The best order of 7 unequal parallel dipoles in a linear harmonic trap

7 classical particles move on the x axis: 2 of kind A (moment q = 1, trap energy 0.5x²), 2 of kind B (moment q = 2, trap energy 1.5x²) and 3 of kind C (moment q = 3, trap energy 2x²). A pair at distance r adds qq′/r³. Find the order in the ground state, and enclose its energy E₀.

Bounds, including the cost of other orders, are rounded outwards (lower ones down, upper ones up), and the closest rival's energy down and its slack up. Percentages come from the printed bounds.

Clusters first. Write each trap energy as kx²/2. The k total 20, so Lagrange's identity bounds the trap energy below by Σ_pairs kk′r²/40, and each pair can be minimized alone.
pair | number | energy | best r | minimum
AA | 1 | (1/40)r² + 1/r³ | 2.268 | 0.2143
AB | 4 | (3/40)r² + 2/r³ | 2.091 | 0.5467
AC | 6 | (1/10)r² + 3/r³ | 2.141 | 0.7641
BB | 1 | (9/40)r² + 4/r³ | 1.928 | 1.3945
BC | 6 | (3/10)r² + 6/r³ | 1.974 | 1.9490
CC | 3 | (2/5)r² + 9/r³ | 2.021 | 2.7241
So E₀ ≥ 28.24. The sum of a triple's three such pair energies has the minimum (certified as below) ABA 1.504 (×2), ACA 1.965 (×3), ABB 3.001 (×2), ACB 3.852 (×12), ACC 5.014 (×6), BCB 6.866 (×3), BCC 8.654 (×6), CCC 10.791 (×1). Each pair lies in 5 triples, and dividing the total by 5 gives E₀ ≥ 34.90. The 35 clusters of 4, divided by 10, give 41.12. The 21 clusters of 5, divided by 10, give 47.02.

In a fixed order each pair energy is convex in x′ − x, so it lies above its tangent at trial positions, a constant force 3qq′/r⁴. The particles then decouple. With G the net force on one from the others, minimizing kx²/2 − Gx gives E ≥ E_trial − Σ (kx − G)²/(2k) for that whole order. Take ABCCCBA at −3.53, −2.36, −1.19, 0, 1.19, 2.36, 3.53. For each later particle, a row gives the distance, the pair energy and the force on that particle.
A₁ | 1.17, 1.2487, 3.202 | 2.34, 0.2341, 0.3 | 3.53, 0.0682, 0.058 | 4.72, 0.0285, 0.018 | 5.89, 0.0098, 0.005 | 7.06, 0.0028, 0.001
B₂ | 1.17, 3.7462, 9.606 | 2.36, 0.4565, 0.58 | 3.55, 0.1341, 0.113 | 4.72, 0.038, 0.024 | 5.89, 0.0098, 0.005
C₃ | 1.19, 5.3407, 13.464 | 2.38, 0.6676, 0.842 | 3.55, 0.1341, 0.113 | 4.72, 0.0285, 0.018
C₄ | 1.19, 5.3407, 13.464 | 2.36, 0.4565, 0.58 | 3.53, 0.0682, 0.058
C₅ | 1.17, 3.7462, 9.606 | 2.34, 0.2341, 0.3
B₆ | 1.17, 1.2487, 3.202
particle | G | kx | slack
A₁ | −3.584 | −3.53 | 0.0015
B₂ | −7.126 | −7.08 | 0.00035
C₃ | −4.531 | −4.76 | 0.0066
C₄ | 0 | 0 | 0
C₅ | 4.531 | 4.76 | 0.0066
B₆ | 7.126 | 7.08 | 0.00035
A₇ | 3.584 | 3.53 | 0.0015
The rows' pair energies sum to 1.5921 + 4.3846 + 6.1709 + 5.8654 + 3.9803 + 1.2487, and the trap adds 34.8341. The minimum for ABCCCBA is therefore in [58.059, 58.077].

trial for ABCCCBA | lower | upper | gap/E₀
equal spacing 1.2 from −3.6, matched to the equilibrium | 57.80 | 58.13 | 0.57%
equilibrium rounded to 0.1 | 55.9 | 58.2 | 4.0%
equilibrium rounded to 0.01 | 58.059 | 58.077 | 0.031%
equilibrium rounded to 0.001 | 58.07539 | 58.07565 | 0.00045%
Measured from the final upper bound, the cluster bounds leave 51%, 40%, 29% and 19%.

The closest rival, ABCCBCA, taken at −3.543, −2.37, −1.198, −0.014, 1.065, 2.204, 3.495, has the unbalanced forces −0.005, 0.022, −0.016, −0.017, 0.003, 0.006, 0.001, so it can't go below its energy less its slack, 58.495 − 0.001 = 58.494. Certifying all 108 orders (up to reflection) at their equilibria, in interval arithmetic, took 0.2 s. The table has the lowest 14 and the highest two.
rank | order | spacings | E, at least
1 | ABCCCBA | 1.17, 1.17, 1.19, 1.19, 1.17, 1.17 | 58.07563
2 | ABCCBCA | 1.17, 1.17, 1.18, 1.08, 1.14, 1.29 | 58.495
3 | ABBCCCA | 1.17, 1.06, 1.09, 1.18, 1.25, 1.30 | 58.497
4 | ABCBCCA | 1.17, 1.17, 1.08, 1.07, 1.25, 1.29 | 58.620
5 | ACBCBCA | 1.29, 1.14, 1.08, 1.08, 1.14, 1.29 | 58.924
6 | ACBBCCA | 1.29, 1.13, 0.98, 1.07, 1.25, 1.29 | 59.13
7 | AABCCCB | 0.97, 1.01, 1.12, 1.18, 1.20, 1.24 | 59.78
8 | AACCCBB | 0.98, 1.12, 1.21, 1.17, 1.11, 1.12 | 59.83
9 | AACBCCB | 0.97, 1.11, 1.10, 1.07, 1.20, 1.23 | 60.04
10 | AACCBCB | 0.98, 1.11, 1.21, 1.07, 1.09, 1.23 | 60.06
11 | AABCCBC | 0.97, 1.01, 1.12, 1.17, 1.09, 1.18 | 60.35
12 | AABBCCC | 0.97, 1.00, 1.02, 1.07, 1.19, 1.30 | 60.56
13 | AABCBCC | 0.97, 1.01, 1.12, 1.07, 1.08, 1.30 | 60.57
14 | AACBCBC | 0.97, 1.11, 1.10, 1.07, 1.09, 1.18 | 60.61
107 | CBAABCC | 1.14, 0.81, 0.68, 0.79, 1.04, 1.27 | 71.98
108 | CBBAACC | 1.15, 0.96, 0.79, 0.67, 0.88, 1.26 | 72.09
The first equilibrium's energy is at most 58.07564. So 58.07563 ≤ E₀ ≤ 58.07564, and the ground state is ABCCCBA. Any inequivalent order costs at least 0.41 more, about 0.71% of E₀.